Handy–Bessis bounds for the asymmetric double well x⁴ − 2x³ − 3x²

A particle on the whole line has H = p² + V, with V = x⁴ − 2x³ − 3x² and ħ = 2m = 1. V has a local minimum of −12.4 at x ≈ 2.19; a local minimum of −0.545 at x ≈ −0.686; a local maximum of 0 at x = 0. Bound the lowest level, E₀.

Bounds, including derived ones, are rounded outwards (lower ones down, upper ones up). Widths come from the printed numbers.

The lowest state has no node, so μₜ = ∫xᵗψ dx are the moments of a positive measure. For a test function h, (H − E)h = R with
  R = −h″ + (x⁴ − 2x³ − 3x² − E)h.
At E = E₀, ∫Rψ dx = 0. Taking h = xᵗ gives
  μₜ₊₄ − 2μₜ₊₃ − 3μₜ₊₂ − Eμₜ − t(t − 1)μₜ₋₂ = 0
With μ₀ = 1, in terms of E, μ₁, μ₂ and μ₃,
  μ₄ = E + 3μ₂ + 2μ₃
  μ₅ = 2E + Eμ₁ + 6μ₂ + 7μ₃
  μ₆ = 2 + 7E + 2Eμ₁ + 21μ₂ + Eμ₂ + 20μ₃
  μ₇ = 4 + 20E + 6μ₁ + 7Eμ₁ + 60μ₂ + 2Eμ₂ + 61μ₃ + Eμ₃

Their Hankel matrix must be positive. For instance,
  μ₂μ₄ − μ₃² = Eμ₂ + 3μ₂² + 2μ₂μ₃ − μ₃² ≥ 0
  μ₄μ₆ − μ₅² = 2E + 3E² − 2E²μ₁ + 6μ₂ + 18Eμ₂ + E²μ₂ + 4μ₃ + 6Eμ₃ − E²μ₁² − 6Eμ₁μ₂ − 10Eμ₁μ₃ + 27μ₂² + 3Eμ₂² + 18μ₂μ₃ + 2Eμ₂μ₃ − 9μ₃² ≥ 0
Where that fails, some h has R > 0, which the integral above forbids at E₀. At E = −11,
  h = x⁴ − 9x³ + 27x² − 31x + 14.4
  h″ = 12x² − 54x + 54
  R = x⁸ − 11x⁷ + 42x⁶ − 58x⁵ + 6.4x⁴ − 34.8x³ + 241.8x² − 287x + 104.4
R is positive, with minimum 0.45 at x ≈ 2.17. As h > 0 too, the local energy E + R/h exceeds E, and E₀ > −11 (Barta).
At E = −8,
  h = x⁸ − 10x⁷ + 35x⁶ − 50x⁵ + 40x⁴ − 83x³ + 144x² − 134x + 53
  h″ = 56x⁶ − 420x⁵ + 1050x⁴ − 1000x³ + 480x² − 498x + 288
  R = x¹² − 12x¹¹ + 52x¹⁰ − 90x⁹ + 43x⁸ − 93x⁷ + 414x⁶ − 153x⁵ − 841x⁴ + 632x³ + 513x² − 574x + 136
R is positive, with minimum 0.45 at x ≈ 3.35. Here h changes sign at x ≈ 0.885 and 2.96. Kept only where h < 0, so that hR < 0, the test function is a trial state of energy below E, so E₀ < −8.
The table has the best bounds found as more moments are used, each with an exactly checked h. Diagonalization guides the search for E. The interval's width is relative to the first excitation energy, E₁ − E₀ ≈ 6.00.

moments up to | matrix size | E₀ | width | seconds
x⁴ | 3 | ≥ −12.5 | — | 0.02
x⁶ | 4 | ≥ −12.5 | — | 0.03
x⁸ | 5 | ≥ −10.5 | — | 0.04
x¹⁰ | 6 | [−10.2, −1.0] | 1.5 | 0.06
x¹² | 7 | [−9.9, −8.1] | 0.30 | 0.05
x¹⁴ | 8 | [−9.28, −8.1] | 0.20 | 0.05
x¹⁶ | 9 | [−9.25, −8.78] | 0.078 | 0.06
x²⁰ | 11 | [−9.032, −8.92] | 0.019 | 0.08
x²⁴ | 13 | [−9.009, −8.988] | 0.0035 | 0.1
x²⁸ | 15 | [−9.0028, −8.9988] | 6.7×10⁻⁴ | 0.2
x³² | 17 | [−9.00040, −8.99969] | 1.2×10⁻⁴ | 0.2
x⁴⁰ | 21 | [−9.000011, −8.999991] | 3.3×10⁻⁶ | 0.4

Any positive factor may multiply both the measure and the test function, which changes the recursion. With moments up to x¹⁶, and factors scaled to the diagonalized state's size:

factor | E₀ | width
exp(−0.02x²) | [−9.23, −8.77] | 0.077
exp(−0.06x²) | [−9.17, −8.75] | 0.070
exp(−0.15x²) | [−9.10, −8.75] | 0.058

With the factor exp(−0.15x²),
  R = −h″ + 0.6xh′ + (x⁴ − 2x³ − 3.09x² + 0.3 − E)h
  μₜ₊₄ − 2μₜ₊₃ − 3.09μₜ₊₂ + [0.3(2t + 1) − E]μₜ − t(t − 1)μₜ₋₂ = 0
At E = −10,
  h = x⁶ − 8x⁵ + 21x⁴ − 20x³ + 8x² − 6x + 8
  h′ = 6x⁵ − 40x⁴ + 84x³ − 60x² + 16x − 6
  h″ = 30x⁴ − 160x³ + 252x² − 120x + 16
  R = x¹⁰ − 10x⁹ + 33.91x⁸ − 37.28x⁷ − 2.99x⁶ − 66.6x⁵ + 231.98x⁴ − 79.46x³ − 184.72x² + 54.6x + 66.4
R is positive, with minimum 1.7 at x ≈ 1.24. Also h > 0, so E₀ > −10.
At E = −8,
  h = x⁸ − 12x⁷ + 53x⁶ − 105x⁵ + 100x⁴ − 86x³ + 124x² − 136x + 64
  h′ = 8x⁷ − 84x⁶ + 318x⁵ − 525x⁴ + 400x³ − 258x² + 248x − 136
  h″ = 56x⁶ − 504x⁵ + 1590x⁴ − 2100x³ + 1200x² − 516x + 248
  R = x¹² − 14x¹¹ + 73.91x¹⁰ − 173.92x⁹ + 159.33x⁸ − 111.55x⁷ + 561.7x⁶ − 800.76x⁵ − 567.16x⁴ + 1523.64x³ − 219.76x² − 694.4x + 283.2
R is positive, with minimum 1.6 at x ≈ 1.67. Here h changes sign at x ≈ 1.10 and 3.12, so E₀ < −8.

moments up to | E₀ with this factor | width | seconds
x⁴ | ≥ −12.6 | — | 0.02
x⁶ | [−11.8, 0.8] | 2.1 | 0.03
x⁸ | [−11.0, −2.6] | 1.4 | 0.04
x¹⁰ | [−9.8, −3.0] | 1.1 | 0.04
x¹² | [−9.7, −8.1] | 0.27 | 0.06
x¹⁴ | [−9.36, −8.67] | 0.12 | 0.06
x¹⁶ | [−9.10, −8.75] | 0.058 | 0.07
x²⁰ | [−9.032, −8.968] | 0.011 | 0.1
x²⁴ | [−9.008, −8.9968] | 0.0019 | 0.1
x²⁸ | [−9.0008, −8.9988] | 3.3×10⁻⁴ | 0.2
x³² | [−9.00010, −8.99979] | 5.2×10⁻⁵ | 0.2
x⁴⁰ | [−9.0000067, −8.9999997] | 1.2×10⁻⁶ | 0.4

Let E* be the lowest level for V = x⁴ − 2x³ − 1.5x². With test functions exp(−0.15x²) h,
  R = −h″ + 0.6xh′ + (x⁴ − 2x³ − 1.59x² + 0.3 − E)h
  μₜ₊₄ − 2μₜ₊₃ − 1.59μₜ₊₂ + [0.3(2t + 1) − E]μₜ − t(t − 1)μₜ₋₂ = 0
  μ₄ = −0.3 + E + 1.59μ₂ + 2μ₃
  μ₅ = −0.6 + 2E − 0.9μ₁ + Eμ₁ + 3.18μ₂ + 5.59μ₃
  μ₆ = (3230 + 55900E − 18000μ₁ + 20000Eμ₁ + 73881μ₂ + 10000Eμ₂ + 143600μ₃)/10000
At E = −4.3,
  h = x⁶ − 5x⁵ + 2x⁴ + 10x³ + 10x² − 10x + 13
  h′ = 6x⁵ − 25x⁴ + 8x³ + 30x² + 20x − 10
  h″ = 30x⁴ − 100x³ + 24x² + 60x + 20
  R = x¹⁰ − 7x⁹ + 10.41x⁸ + 13.95x⁷ − 4.98x⁶ − 83.9x⁵ + 1.1x⁴ + 153.9x³ + 13.33x² − 112x + 39.8
R is positive, with minimum 2.5 at x ≈ 1.91. Also h > 0, so E* > −4.3.
At E = 3,
  h = x² − 1.5x − 3
  h′ = 2x − 1.5
  h″ = 2
  R = x⁶ − 3.5x⁵ − 1.59x⁴ + 8.385x³ + 3.27x² + 3.15x + 6.1
R is positive, with minimum 0.51 at x ≈ −1.09. Here h changes sign at x ≈ −1.14 and 2.64, so E* < 3.
Moments up to x⁴⁰ put E* in [−3.3849537, −3.3849510], and E* − E₀ in [5.6150460, 5.6150557].